Pairing of 12 active spin-½ atoms in shells of a 2:1 prolate trap: quasi-spin bounds

Above five frozen levels, the model keeps four levels at ε = 0, 1, 2, 3 (in model units), with room for Ω = 6, 10, 10, 15 time-reversed pairs. All 12 spin-½ atoms are paired (seniority 0). With p_j pairs in level j, and S₊ = Σ S_j₊ creating a pair in any state,
H = 2 p₂ + 4 p₃ + 6 p₄ − G S₊S₋, G = 0.4.
Bound the lowest energy E in this sector.

Bounds are rounded outwards (lower ones down, upper ones up), and the terms that go into them to the safe side. Gaps come from the printed numbers, unless stated otherwise.

The levels are quasi-spins 3, 5, 5, 15/2, with S_j₊S_j₋ = p_j(Ω_j − p_j + 1). The Fermi sea p = (6, 0, 0, 0) gives E ≤ 0 − 0.4·(6·1) = −2.4. The total quasi-spin is ≤ 41/2, so its Casimir gives S₊S₋ ≤ 6·36 = 216 and E ≥ 0 − 0.4·216 = −86.4. The state φ that attains 216 fills each level to 6/41, and has energy (6/41)·150 − 86.4 ≤ −64.4.

Pair vibrations (RPA). Close the lowest level, with six pairs and energy 0. Let b = S_j₋/√Ω_j above and S_j₊/√Ω_j below. Then b†b is at most the number of excitations and [b, b†] ≤ 1, so Bogoliubov's sum of squares for true bosons, if stable, still bounds H from below. Give the bosons the coupling 0.045, and bound the other 0.355 of G by the Casimir. The modes solve
6/z + 10/(2 − z) + 10/(4 − z) + 15/(6 − z) = 1/0.045.
At z = 0.69 the left side is at most 8.70 + 7.64 + 3.03 + 2.83 < 1/0.045, so this chemical potential is stable, and the root below that is ≤ 0.69. Its shift from the closed level gives the zero-point energy, so E ≥ 0 − (0.69 − 0) − 0.355·216 ≥ −77.4.

Cauchy–Schwarz. With weights w = 0.164, 0.273, 0.233, 0.33 of sum 1, S₊S₋ ≤ Σ S_j₊S_j₋/w_j, so H ≥ Σ f_j(p_j) with convex f_j:
f₁ = −(0.4/0.164) p(7 − p), increments −14.6, −9.8, −4.9, 0, 4.9, 9.8
f₂ = 2 p − (0.4/0.273) p(11 − p), increments −12.7, −9.7, −6.8, −3.9, …, 13.7
f₃ = 4 p − (0.4/0.233) p(11 − p), increments −13.2, −9.7, −6.3, −2.9, …, 17.7
f₄ = 6 p − (0.4/0.33) p(16 − p), increments −12.2, −9.8, −7.3, −4.9, …, 21.8
The 6 smallest increments end at −9.8 (next: −9.7) and give p = (2, 1, 1, 2), so E ≥ −24.4 − 12.66 − 13.17 − 21.94 ≥ −72.2.

Two-level pieces. Write H as a sum of three pieces, each with one step of the spectrum and a share of G, so that E is at least the sum of their minima. With q pairs above level k, a piece is tridiagonal in q, for two quasi-spins that Perron–Frobenius makes maximal.
k | piece | quasi-spins | q | lowest ≥
1 | 2 q − 0.124 S₊S₋ | 3, 35/2 | 0 to 6 | −17.174
2 | 2 q − 0.148 S₊S₋ | 8, 25/2 | 0 to 6 | −25.508
3 | 2 q − 0.128 S₊S₋ | 13, 15/2 | 0 to 6 | −24.106
Piece 1 has diagonal (−0.744, −3.58, −5.92, −7.764, −9.112, −9.964, −10.32) and off-diagonal −0.124·(√210, √680, √1188, √1536, √1550, √1080). Shifted by 17.174, its pivots are 16.4, 13.4, 10.5, 7.67, 4.98, 2.43, 0.0073 > 0.
Piece 2 has diagonal (−9.768, −10.58, −10.8, −10.428, −9.464, −7.908, −5.76) and off-diagonal −0.148·(√1650, √2880, √3588, √3696, √3150, √1920). Shifted by 25.508, its pivots are 15.7, 12.6, 9.71, 6.99, 4.46, 2.13, 0.040 > 0.
Piece 3 has diagonal (−16.128, −14, −11.36, −8.208, −4.544, −0.368, 4.32) and off-diagonal −0.128·(√1890, √3080, √3588, √3456, √2750, √1560). Shifted by 24.106, its pivots are 7.98, 6.22, 4.64, 3.23, 2.01, 1.32, 9.1 > 0.
Summing all three, E ≥ −66.79.

Barta. No off-diagonal element of H is positive, so E is at least the least local energy Hψ/ψ of any ψ > 0. With the amplitude Π x_j^p_j on each placement of the 6 pairs, Hψ/ψ = Σ 2ε_j p_j − G[6 + (Σ p_j/x_j)(Σ (Ω_j − p_j) x_j)]. For x = 1, 0.867, 0.7652, 0.6848, the five lowest of the 84 fillings p and the highest are
(0, 0, 0, 6): 36 − 0.4·(6 + 8.76169·28.4852) ≥ −66.232
(0, 0, 6, 0): 24 − 0.4·(6 + 7.84109·28.0028) ≥ −66.229
(0, 6, 0, 0): 12 − 0.4·(6 + 6.92042·27.392) ≥ −66.226
(6, 0, 0, 0): 0 − 0.4·(6 + 6·26.594) ≥ −66.226
(0, 0, 1, 5): 34 − 0.4·(6 + 8.60825·28.4048) ≥ −66.207
(3, 0, 0, 3): 18 − 0.4·(6 + 7.38085·27.5396) ≥ −65.707
So E ≥ −66.232.

The projected BCS state (S₁₊ + 0.87 S₂₊ + 0.77 S₃₊ + 0.69 S₄₊)⁶|0⟩/6! has a squared norm of about 328724, the t⁶ coefficient of (1 + t)⁶ (1 + 0.7569 t)¹⁰ (1 + 0.5929 t)¹⁰ (1 + 0.4761 t)¹⁵. It has ⟨p⟩ ≈ 1.28, 1.68, 1.36, 1.68 and, from unrounded values, Σ 2ε_j⟨p_j⟩ ≤ 18.8867 and ⟨S₊S₋⟩ ≥ 212.1836, so E ≤ 18.8867 − 0.4·212.1836 ≤ −65.986. Barta's least and greatest local energies Hψ/ψ for a converged ψ > 0 (84 components, 10 ms) give −65.988 ≤ E ≤ −65.987, with ⟨p⟩ ≈ 1.28, 1.69, 1.36, 1.67. That upper bound is a gain of 63.587 on the sea, of which this projected state misses 0.0016%.

The column G = 0.4 gives the gap from each lower bound above to −65.987, as a share of that gain. The other two use their own gains, and retuned, unrounded bounds.
method | G = 0.1 | G = 0.4 | G = 1.6 | time
Casimir | 290% | 32% | 6.9% | <1 ms
bosons | 76% | 18% | 4.0% | 60 ms
Cauchy–Schwarz | 24% | 9.8% | 8.2% | 60 ms
two-level pieces | 43% | 1.3% | 0.061% | 20 ms
Barta | 20% | 0.39% | 0.018% | 50 ms